Bounding an observable with 2-RDM conditions: 6 electrons in 6 orbitals of the molecule CC1(N)NO1 with its C1–C2 bond stretched to 2.60 Å

The molecule C₂H₆N₂O (SMILES CC1(N)NO1, with its heavy atoms numbered from the left), with its C1–C2 bond stretched from 1.51 to 2.60 Å. Bond lengths in Å: C2–N4 1.41; C1–H7 1.09. We keep 6 electrons in 6 localized RHF/6-31G orbitals, and freeze the other 34. Filled in the mean field: 1 = σ(C2–N4), 2 = σ(C1–C2), 3 = σ(C1–H7). Empty: 4 = σ*(C2–N4), 5 = σ*(C1–C2), 6 = σ*(C1–H7).

H = Σ h_pq E_pq + ½ Σ (pq|rs)(E_pq E_rs − δ_qr E_ps), where E_pq = a_p†a_q + b_p†b_q, and a and b annihilate up and down electrons. Our bounds are for this finite model, defined by these rounded integrals, with h_pq = h_qp, (pq|rs) = (qp|rs) = (rs|pq) and all others zero. Repulsion integrals under 8 were replaced by their mean field. All energies are in millihartree.
h11 = −2547, h22 = −2171, h33 = −2308, h44 = −1623, h55 = −1966, h66 = −1412, h12 = −108, h13 = 3, h14 = −123, h15 = 33, h23 = −44, h24 = −59, h25 = 66, h26 = −17, h35 = −38, h36 = −133, h45 = 49, h46 = 9, h56 = −52
(11|11) = 734, (11|22) = 335, (11|33) = 155, (11|44) = 652, (11|55) = 309, (11|66) = 154, (22|22) = 480, (22|33) = 306, (22|44) = 363, (22|55) = 446, (22|66) = 299, (33|33) = 690, (33|44) = 162, (33|55) = 374, (33|66) = 635, (44|44) = 637, (44|55) = 332, (44|66) = 160, (55|55) = 472, (55|66) = 367, (66|66) = 634
(12|12) = 13, (14|14) = 170, (15|15) = 11, (23|23) = 14, (24|24) = 22, (25|25) = 159, (26|26) = 10, (35|35) = 24, (36|36) = 158, (45|45) = 18, (56|56) = 19
(11|12) = 20, (11|14) = −45, (11|15) = 16, (11|24) = 37, (11|25) = −114, (11|26) = −9, (11|36) = 15, (11|45) = −27, (22|12) = 13, (22|14) = 75, (22|15) = −17, (22|23) = 17, (22|25) = −63, (22|35) = 19, (22|36) = 51, (22|56) = 9, (33|14) = 16, (33|15) = −15, (33|25) = 116, (33|26) = 24, (44|12) = 16, (44|15) = 14, (44|24) = 23, (44|25) = −133, (44|26) = −8, (44|35) = 9, (44|36) = 15, (44|45) = −14, (44|56) = 9, (55|14) = 61, (55|15) = −17, (55|23) = 14, (55|35) = 15, (55|36) = 82, (66|14) = 15, (66|15) = −15, (66|23) = −10, (66|25) = 114, (66|26) = 21, (66|36) = −20
(12|14) = 14, (12|15) = −9, (12|24) = 14, (12|25) = −15, (12|45) = −12, (14|15) = −16, (14|25) = −45, (14|45) = 12, (15|24) = −10, (15|45) = 9, (23|35) = 18, (23|36) = 14, (23|56) = 12, (24|45) = −19, (25|36) = 39, (26|35) = 11, (26|36) = −10, (26|56) = 12, (35|36) = 8, (35|56) = 18

We want two-sided bounds on A = E53², twice the amplitude for moving a pair from σ(C1–H7) to σ*(C1–C2), in the lowest singlet. Which conditions matter for it? The variational 2-RDM (two-electron reduced density matrix) lower bound, or bootstrap, is a semidefinite program. Its unknowns are the one- and two-body moments (expectation values), and it minimizes ⟨H⟩ under conditions that the true state meets. The moments that it finds, the minimizer, need not be those of any state. They can be taken real, and averaged over spin rotations. We start with the sum rules ⟨N⟩ = 6, ⟨E_pq N⟩ = 6⟨E_pq⟩ and ⟨S²⟩ = 0, and with ⟨O†O⟩ ≥ 0 for every O that removes two electrons (the P condition), adds two (Q) or moves one (G). To bound A, we minimize ⟨A⟩ or ⟨−A⟩ instead, with the ceiling ⟨H⟩ ≤ −9098.59, which is just above the energy of multireference CISD (up to two electrons moved from 222000 or 202020). We build several such CI states with the help of the exact eigenvector, and pick one with a small error. At each step we try further conditions, going on to larger ones, up to a limit, if none gains much. We shortlist them by their results, and from that list keep the cheapest that narrows the range at least half as much as the best. Tables also give the gain in the energy bound.

For orbital 1, say, α1 = a1†a1, β1 = b1†b1, α1′ = 1 − α1, n1 = E11, m1 = 2 − n1, S1 is its spin, and s1 and d1 project on single and double occupation. A configuration lists the number of electrons in each orbital. We compare with a trial state, here the lowest singlet eigenvector, at −9099.195. Its main configurations, with their weights rounded down, are 222000 90.4%, 202020 6.9%, 220002 0.74%, 022200 0.73%, 212010 0.37%, 211011 0.17%. Numbers are computed in floating point unless they are called proved. Proved bounds are rounded outwards. Unproved energies and gains can be off by 1 in their last digit, as we round them so that they add up. Working uses the printed numbers, an expectation value given without working uses the unrounded moments, and a 0 may be a small number rounded.

The trial state has ⟨A⟩ = −0.0237. Adding λA to H, made Hermitian, would change its energy by λ⟨A⟩ − ½χλ² to second order, with χ = 1.32 per hartree. So actual states with a small extra energy g can shift ⟨A⟩ by about √(2χg). P, Q and G bound the energy by −9102.729, which is g = 4.139 below the ceiling, and that suggests a range of ±0.1045. Diagonalizing H + λA for all λ shows that actual singlet states within that g shift it by −0.1043 and +0.1044 at most.

Step 1. The range is −0.1505 to 0.1037, a width of 0.2542. We always look at the end that is further from the trial state's value. Here that is the upper end, the minimizer of ⟨−A⟩. We show a few of the moments, rounded, in units of 10⁻⁴. We mostly pick ones that differ a lot from the trial state's, or that A or a test below depends on.
moment | meaning | trial state | minimizer
d4 | σ*(C2–N4) doubly occupied | 82 | 98
m1m3 | holes in σ(C2–N4) times holes in σ(C1–H7) | 4 | 176
m3n4 | holes in σ(C1–H7) times electrons in σ*(C2–N4) | 4 | 175
m3n5 | holes in σ(C1–H7) times electrons in σ*(C1–C2) | 56 | 218
m3n6 | holes in σ(C1–H7) times electrons in σ*(C1–H7) | 354 | 481
E53² | a pair from σ(C1–H7) to σ*(C1–C2) | −237 | 1037
E62E53 | electrons from σ(C1–C2) to σ*(C1–H7) and from σ(C1–H7) to σ*(C1–C2) | −195 | −444
Against the trial state, the minimizer changes the terms of H that move no electrons by +8.10. Among the others, it saves most on moving two electrons from σ(C1–C2) and σ(C1–H7) to σ*(C1–C2) and σ*(C1–H7) (−2.47), then a pair from σ(C1–H7) to σ*(C1–H7) (−2.40), then two electrons from σ(C2–N4) and σ(C1–C2) to σ*(C2–N4) and σ*(C1–C2) (−1.64).
With K = n4 + n5 + n6 electrons excited, ⟨K(K − 1)⟩/⟨K⟩ would be 1 for double excitations alone. It is 1.04 in the trial state and 1.41 in the minimizer, whose excitations come in larger bunches.

To find the numbered tests, we scan thousands of simple inequalities at the minimizer, and pick a few that it breaks, favouring short ones with a large estimated gain. For contrast, we sometimes add one that it meets.

(1) X = β5 + β6 − α3′ takes integer values, so X(X − 1) ≥ 0.
⟨½X(X − 1)⟩ = ⟨α3′ − α3′β5 − α3′β6 + β5β6⟩ = 131 − 56 − 119 + 30 = −14, which is impossible. The trial state gives 1.8.

(2) The spin of σ(C1–C2) can couple to σ*(C2–N4) only while that holds one electron, and S2·S4 is −¾ in a singlet and ¼ in a triplet. So S2·S4 ≤ ¼ s4.
⟨¼ s4 − S2·S4⟩ = ¼(14) − 9 = −5.5, which is impossible. The trial state gives 2.

Erdahl's T1 condition is ⟨O†O + OO†⟩ ≥ 0 for any sum O of products of three annihilators. The three-body terms cancel.
(3) This tests the amplitude for moving a pair from σ(C1–H7) to σ*(C1–C2) with the T1 operators u = a2a5b5, v = a3b5a6 and w = a2a3b3, writing (u,v) for ⟨u†v + vu†⟩.
(u,u) = ⟨α2α5β5 + α2′α5′β5′⟩ = ⟨α2′ − α2′α5 − α2′β5 + α5β5⟩ = 779 − 773 − 747 + 753 = 12
(v,v) = ⟨α3β5α6 + α3′β5′α6′⟩ = ⟨α3′ − α3′β5 − α3′α6 + β5α6⟩ = 131 − 56 − 121 + 42 = −4, which is already impossible
(w,w) = ⟨α2α3β3 + α2′α3′β3′⟩ = ⟨1 − α2′ − α3′ − β3′ + α2′α3′ + α2′β3′ + α3′β3′⟩ = 10000 − 779 − 131 − 131 + 42 + 47 + 129 = 9177
(u,v) = ⟨−a3†a6†a5a2⟩ = −3
(u,w) = ⟨a5†b5†b3a3⟩ = 518
(v,w) = ⟨a6†b5†b3a2⟩ = −288
For O = 11u − 11v − w, (O,O) = 121(12) + 121(−4) + 9177 − 242(−3) − 22(518) + 22(−288) = −6861, which is impossible. The trial state gives 9881.

T2 is like T1, but for products of a creator followed by two annihilators. Braces limit O to some orbitals. Three sets in braces give the orbitals for each of O's three factors. Doublet or quartet limits O to that spin. We can ask that a few orbitals have a positive reduced density matrix, with only the electron numbers and spins that the other orbitals can complete. Its higher moments are new unknowns, shared with any other condition on those orbitals. The Brillouin conditions are ⟨[H, E_pq]⟩ = 0, which holds in any eigenstate.
A condition's cost is its number of Lagrange multipliers: one for an equation or inequality, and r(r + 1)/2 for each spin block with r rows, which makes 2034 for P, Q and G.
To search for good orbitals for a type of condition, we estimate the gains of many choices for the end that we look at, solve with up to three of the most promising, and list the best for that end. Other candidates may just take the orbitals of a numbered test. In all we solve with 16 conditions, and list 10. From a long list like this one we also drop some at random, but never the best of all for that end.
condition | cost | energy gain | least ⟨A⟩ | greatest ⟨A⟩ | width
(2) alone | 1 | 0.044 | −0.1500 | 0.1033 | 0.2533
(1) alone | 1 | 0.192 | −0.1470 | 0.1010 | 0.2480
(3) with any coefficients | 6 | 0.484 | −0.1437 | 0.0926 | 0.2363
density matrix of {2,4} | 15 | 0.058 | −0.1499 | 0.1032 | 0.2531
Brillouin conditions | 15 | 0.000 | −0.1504 | 0.1033 | 0.2537
(1) for every choice of orbitals | 60 | 0.193 | −0.1468 | 0.1010 | 0.2478
T1 on {2,3}{3,5}{3,5,6} | 101 | 1.005 | −0.1260 | 0.0759 | 0.2019
T1 on {2,3,5,6} | 220 | 1.525 | −0.1102 | 0.0607 | 0.1709
T2 on {2,3}†{2,3,6}{3,5,6} | 484 | 0.851 | −0.1290 | 0.0797 | 0.2087
doublet T2 on {2,3,5,6}†{3,6}{2,3,6} | 528 | 1.032 | −0.1329 | 0.0782 | 0.2111
The Brillouin conditions close 0% of the energy gap, and under 1% of the range. We keep T1 on {2,3}{3,5}{3,5,6}.

Step 2. We look at the lower end, the minimizer of ⟨A⟩.
moment | meaning | trial state | minimizer
m1n5 | holes in σ(C2–N4) times electrons in σ*(C1–C2) | 75 | 176
m1n6 | holes in σ(C2–N4) times electrons in σ*(C1–H7) | 4 | 164
m3n5 | holes in σ(C1–H7) times electrons in σ*(C1–C2) | 56 | 247
S1·S5 | spin correlation of σ(C2–N4) and σ*(C1–C2) | 4 | 17
E53² | a pair from σ(C1–H7) to σ*(C1–C2) | −237 | −1260
⟨K(K − 1)⟩/⟨K⟩ is 1.37, against 1.04 in the trial state.

(4) This tests the spins and occupations of σ(C2–N4), σ*(C2–N4) and σ*(C1–C2) with the T1 operators u = a1a4b5 and v = b1a4a5.
(u,u) = ⟨α1α4β5 + α1′α4′β5′⟩ = ⟨α1′ − α1′α4 − α1′β5 + α4β5⟩ = 110 − 101 − 49 + 37 = −3, which is already impossible
(v,v) = ⟨β1α4α5 + β1′α4′α5′⟩ = ⟨β1′ − β1′α4 − β1′α5 + α4α5⟩ = 110 − 94 − 49 + 30 = −3, which is already impossible
(u,v) = ⟨−a1†b5†b1a5⟩ = 11
For O = u − v, (O,O) = −3 + (−3) − 2(11) = −28, which is impossible. The trial state gives 2.7.

(5) W = S1·S2 − S1·S5 vanishes unless σ(C2–N4) has an unpaired electron. If only orbital 2 has one too, W ≥ −¾, and if only 5 has, W ≥ −¼. If both have, W is 0 in the quartet and ±½√3 in the doublets. So, rounding down, W ≥ −⅞ s1.
⟨⅞ s1 + S1·S2 − S1·S5⟩ = ⅞(38) + (−30) − 17 = −13.75, which is impossible. The trial state gives 4.3.

We solve with 13 conditions, and list 8.
condition | cost | energy gain | least ⟨A⟩ | greatest ⟨A⟩ | width
(5) alone | 1 | 0.008 | −0.1252 | 0.0753 | 0.2005
Brillouin conditions | 15 | 0.011 | −0.1250 | 0.0748 | 0.1998
density matrix of {1,4,5} | 105 | 0.504 | −0.1181 | 0.0688 | 0.1869
(5) for every choice of orbitals | 120 | 0.040 | −0.1248 | 0.0750 | 0.1998
density matrices of {1,4,5}, {2,3,6} and {3,5,6} | 315 | 0.931 | −0.1031 | 0.0533 | 0.1564
doublet T2 on {1,4,5}†{1,4}{1,2,5} | 561 | 0.656 | −0.1149 | 0.0653 | 0.1802
quartet T2 on {1,2,3,4,5,6}†{1,4,5}{2,4,5} | 666 | 1.071 | −0.1104 | 0.0560 | 0.1664
T2 on {3,5,6}†{3,5}{2,5,6} | 681 | 0.256 | −0.1162 | 0.0666 | 0.1828
We keep the density matrices of {1,4,5}, {2,3,6} and {3,5,6}.

Step 3. We look at the lower end, the minimizer of ⟨A⟩.
moment | meaning | trial state | minimizer
m1n6 | holes in σ(C2–N4) times electrons in σ*(C1–H7) | 4 | 197
n4n6 | electrons in σ*(C2–N4) times electrons in σ*(C1–H7) | 4 | 184
S1·S3 | spin correlation of σ(C2–N4) and σ(C1–H7) | 0 | 10
E41² | a pair from σ(C2–N4) to σ*(C2–N4) | −1787 | −1853
E53² | a pair from σ(C1–H7) to σ*(C1–C2) | −237 | −1031
⟨K(K − 1)⟩/⟨K⟩ is 1.30, against 1.04 in the trial state.

(6) This tests the spins and occupations of σ(C2–N4), σ(C1–H7) and σ*(C1–H7) with the T1 operators u = a1b3a6 and v = b1a3a6.
(u,u) = ⟨α1β3α6 + α1′β3′α6′⟩ = ⟨α6 + α1′β3′ − α1′α6 − β3′α6⟩ = 100 + 21 − 51 − 89 = −19, which is already impossible
(v,v) = ⟨β1α3α6 + β1′α3′α6′⟩ = ⟨α6 + β1′α3′ − β1′α6 − α3′α6⟩ = 100 + 21 − 48 − 93 = −20, which is already impossible
(u,v) = ⟨−a1†b3†b1a3⟩ = 7
For O = u − v, (O,O) = −19 + (−20) − 2(7) = −53, which is impossible. The trial state gives 15.6.

(7) X = α1′ + β3′ − β6 takes integer values, so X(X − 1) ≥ 0.
⟨½X(X − 1)⟩ = ⟨β6 + α1′β3′ − α1′β6 − β3′β6⟩ = 100 + 21 − 48 − 93 = −20, which is impossible. The trial state gives 5.7.

T2′ extends T2 by letting each of its two squares add its own single annihilators, on any of the same orbitals, to O.
We solve with 20 conditions, and list 10.
condition | cost | energy gain | least ⟨A⟩ | greatest ⟨A⟩ | width
Brillouin conditions | 15 | 0.022 | −0.1027 | 0.0529 | 0.1556
(7) for every choice of orbitals | 60 | 0.000 | −0.1024 | 0.0532 | 0.1556
(6) for every choice of orbitals | 60 | 0.002 | −0.1023 | 0.0531 | 0.1554
density matrix of {1,3,6} | 105 | 0.043 | −0.1015 | 0.0523 | 0.1538
quartet T1 | 210 | 0.122 | −0.1004 | 0.0508 | 0.1512
T1 on {1,2,4,5} | 220 | 0.507 | −0.0933 | 0.0437 | 0.1370
density matrix of {1,2,4,5} | 860 | 0.688 | −0.0879 | 0.0392 | 0.1271
T2 on {1,2,4,5}†{1,4}{2,4,5} | 1200 | 0.544 | −0.0918 | 0.0425 | 0.1343
T2′ on {1,2,3,4,5}†{1,4}{2,4,5} | 2470 | 0.675 | −0.0889 | 0.0393 | 0.1282
all of T1 | 2695 | 1.018 | −0.0781 | 0.0328 | 0.1109
We keep the density matrix of {1,2,4,5}.

Step 4. We look at the lower end, the minimizer of ⟨A⟩. The unit is now 10⁻⁵.
moment | meaning | trial state | minimizer
m1m3 | holes in σ(C2–N4) times holes in σ(C1–H7) | 39 | 2213
m1n6 | holes in σ(C2–N4) times electrons in σ*(C1–H7) | 40 | 2207
m2n4 | holes in σ(C1–C2) times electrons in σ*(C2–N4) | 502 | 588
m3n4 | holes in σ(C1–H7) times electrons in σ*(C2–N4) | 36 | 2024
E53² | a pair from σ(C1–H7) to σ*(C1–C2) | −2369 | −8793
⟨K(K − 1)⟩/⟨K⟩ is 1.28, against 1.04 in the trial state.

(8) This tests the amplitude for moving an electron from σ(C2–N4) to σ(C1–H7) with the T1 operators u = a1a2a4, v = a2a4a5 and w = a2a3a4.
(u,u) = ⟨α1α2α4 + α1′α2′α4′⟩ = ⟨α4 + α1′α2′ − α1′α4 − α2′α4⟩ = 968 + 97 − 931 − 133 = 1
(v,v) = ⟨α2α4α5 + α2′α4′α5′⟩ = ⟨α2′ − α2′α4 − α2′α5 + α4α5⟩ = 7515 − 133 − 7421 + 100 = 61
(w,w) = ⟨α2α3α4 + α2′α3′α4′⟩ = ⟨α4 + α2′α3′ − α2′α4 − α3′α4⟩ = 968 + 104 − 133 − 531 = 408
(u,v) = ⟨−a5†a1α2′ + a5†a1α4⟩ = −9 + 8 = −1
(u,w) = ⟨a3†a1α2′ − a3†a1α4⟩ = 67 − (−20) = 87
(v,w) = ⟨a5†a3α2′ − a5†a3α4⟩ = 27 − (−104) = 131
For O = 4u + 2v − w, (O,O) = 16(1) + 4(61) + 408 + 16(−1) − 8(87) − 4(131) = −568, which is impossible. The trial state gives 1009.

We solve with 18 conditions, and list 10.
condition | cost | energy gain | least ⟨A⟩ | greatest ⟨A⟩ | width
(8) with any coefficients | 6 | 0.002 | −0.0878 | 0.0391 | 0.1269
Brillouin conditions | 15 | 0.009 | −0.0876 | 0.0390 | 0.1266
quartet T2 on {2,3,5,6} | 300 | 0.212 | −0.0828 | 0.0350 | 0.1178
T2 on {1,3,4} | 423 | 0.006 | −0.0877 | 0.0389 | 0.1266
density matrix of {2,3,5,6} | 860 | 0.321 | −0.0803 | 0.0324 | 0.1127
T1 on {1,2,3,5,6} | 875 | 0.295 | −0.0801 | 0.0329 | 0.1130
all of T1 | 2695 | 0.393 | −0.0762 | 0.0311 | 0.1073
quartet T2 | 4095 | 0.456 | −0.0768 | 0.0293 | 0.1061
T2 on {1,3,5,6}†{1,3,5}{1,2,3,5,6} | 4236 | 0.281 | −0.0814 | 0.0339 | 0.1153
T2′ on {1,3,5,6}†{3,4,5,6}{1,2,3,4,6} | 10912 | 0.535 | −0.0750 | 0.0272 | 0.1022
We keep the density matrix of {2,3,5,6}.

Step 5. We look at the lower end, the minimizer of ⟨A⟩. The unit is now 10⁻⁴.
moment | meaning | trial state | minimizer
m1m3 | holes in σ(C2–N4) times holes in σ(C1–H7) | 4 | 232
m1n6 | holes in σ(C2–N4) times electrons in σ*(C1–H7) | 4 | 231
m3n4 | holes in σ(C1–H7) times electrons in σ*(C2–N4) | 4 | 231
E53² | a pair from σ(C1–H7) to σ*(C1–C2) | −237 | −803
E65m1 | an electron from σ*(C1–C2) to σ*(C1–H7), times holes in σ(C2–N4) | 3 | −70
⟨K(K − 1)⟩/⟨K⟩ is 1.29, against 1.04 in the trial state.

(9) This tests the amplitude for moving a pair from σ(C2–N4) to σ*(C2–N4) with the T1 operators u = a1b1a6, v = a1b1a5 and w = a4b4a6.
(u,u) = ⟨α1β1α6 + α1′β1′α6′⟩ = ⟨α6 + α1′β1′ − α1′α6 − β1′α6⟩ = 97 + 85 − 60 − 56 = 66
(v,v) = ⟨α1β1α5 + α1′β1′α5′⟩ = ⟨α5 + α1′β1′ − α1′α5 − β1′α5⟩ = 772 + 85 − 19 − 22 = 816
(w,w) = ⟨α4β4α6 + α4′β4′α6′⟩ = ⟨1 − α4 − β4 − α6 + α4β4 + α4α6 + β4α6⟩ = 10000 − 96 − 96 − 97 + 84 + 60 + 56 = 9911
(u,v) = ⟨a6†a5 − a6†a5α1′ − a6†a5β1′⟩ = 46 − (−18) − (−17) = 81
(u,w) = ⟨a4†b4†b1a1⟩ = −902
(v,w) = 0
For O = 11u − v + w, (O,O) = 121(66) + 816 + 9911 − 22(81) + 22(−902) − 2(0) = −2913, which is impossible. The trial state gives 11570.

(10) An orbital that is empty or doubly occupied acts as a spin ½ (Anderson's pseudospin), which adding a pair flips. W = ¼[(n4 − 1)(n6 − 1) + (E46² + E64²)] is a product of the pseudospins of σ*(C2–N4) and σ*(C1–H7). It is ¼ or −¾ if neither is singly occupied, and otherwise 0. So W ≤ ¼(1 − s6).
⟨¼(1 − s6) − W⟩ = ⟨¼ n4 + ½ d6 − ¼ n4n6 − ½ E64²⟩ = ¼(192) + ½(84) − ¼(230) − ½(−1) = 33, so it holds. The trial state gives 87.

We solve with 12 conditions, and list 10.
condition | cost | energy gain | least ⟨A⟩ | greatest ⟨A⟩ | width
Brillouin conditions | 15 | 0.005 | −0.0801 | 0.0322 | 0.1123
T1 on {1,4}{1,4}{5,6} | 39 | 0.001 | −0.0802 | 0.0324 | 0.1126
density matrices of {1,3,4}, {1,3,6}, {1,4,6} and {3,4,6} | 420 | 0.062 | −0.0787 | 0.0310 | 0.1097
density matrix of {1,4,5,6} | 860 | 0.162 | −0.0764 | 0.0284 | 0.1048
quartet T2 on {1,2,3,4,5,6}†{1,4,5,6}{3,4,5,6} | 1830 | 0.143 | −0.0770 | 0.0288 | 0.1058
T2 on {3,4,5,6} | 2380 | 0.088 | −0.0781 | 0.0303 | 0.1084
doublet T2 on {2,3,4,5,6}†{3,4,6}{3,5,6} | 2485 | 0.146 | −0.0768 | 0.0289 | 0.1057
all of T1 | 2695 | 0.136 | −0.0746 | 0.0294 | 0.1040
quartet T2 | 4095 | 0.204 | −0.0753 | 0.0275 | 0.1028
T2′ on {1,3,5,6}†{1,3,4,5,6}{2,3,4,5,6} | 12856 | 0.344 | −0.0713 | 0.0237 | 0.0950
We keep quartet T2.

For comparison, we add whole conditions to P, Q and G in place of ours.
condition | cost | energy gap | width | width with the Brillouin conditions too
all of T1 | 2695 | 0.591 | 0.1119 | 0.1117
all of T2′ | 30201 | 0.041 | 0.0825 | 0.0824

For the conditions that we kept, the Lagrange multipliers write A and −A as constants plus terms with nonnegative expectation values (sum-of-squares certificates, too long to print). Rounding them and the trial state, checking in exact arithmetic and rounding the result outwards proves −0.0753 ≤ ⟨A⟩ ≤ 0.0276.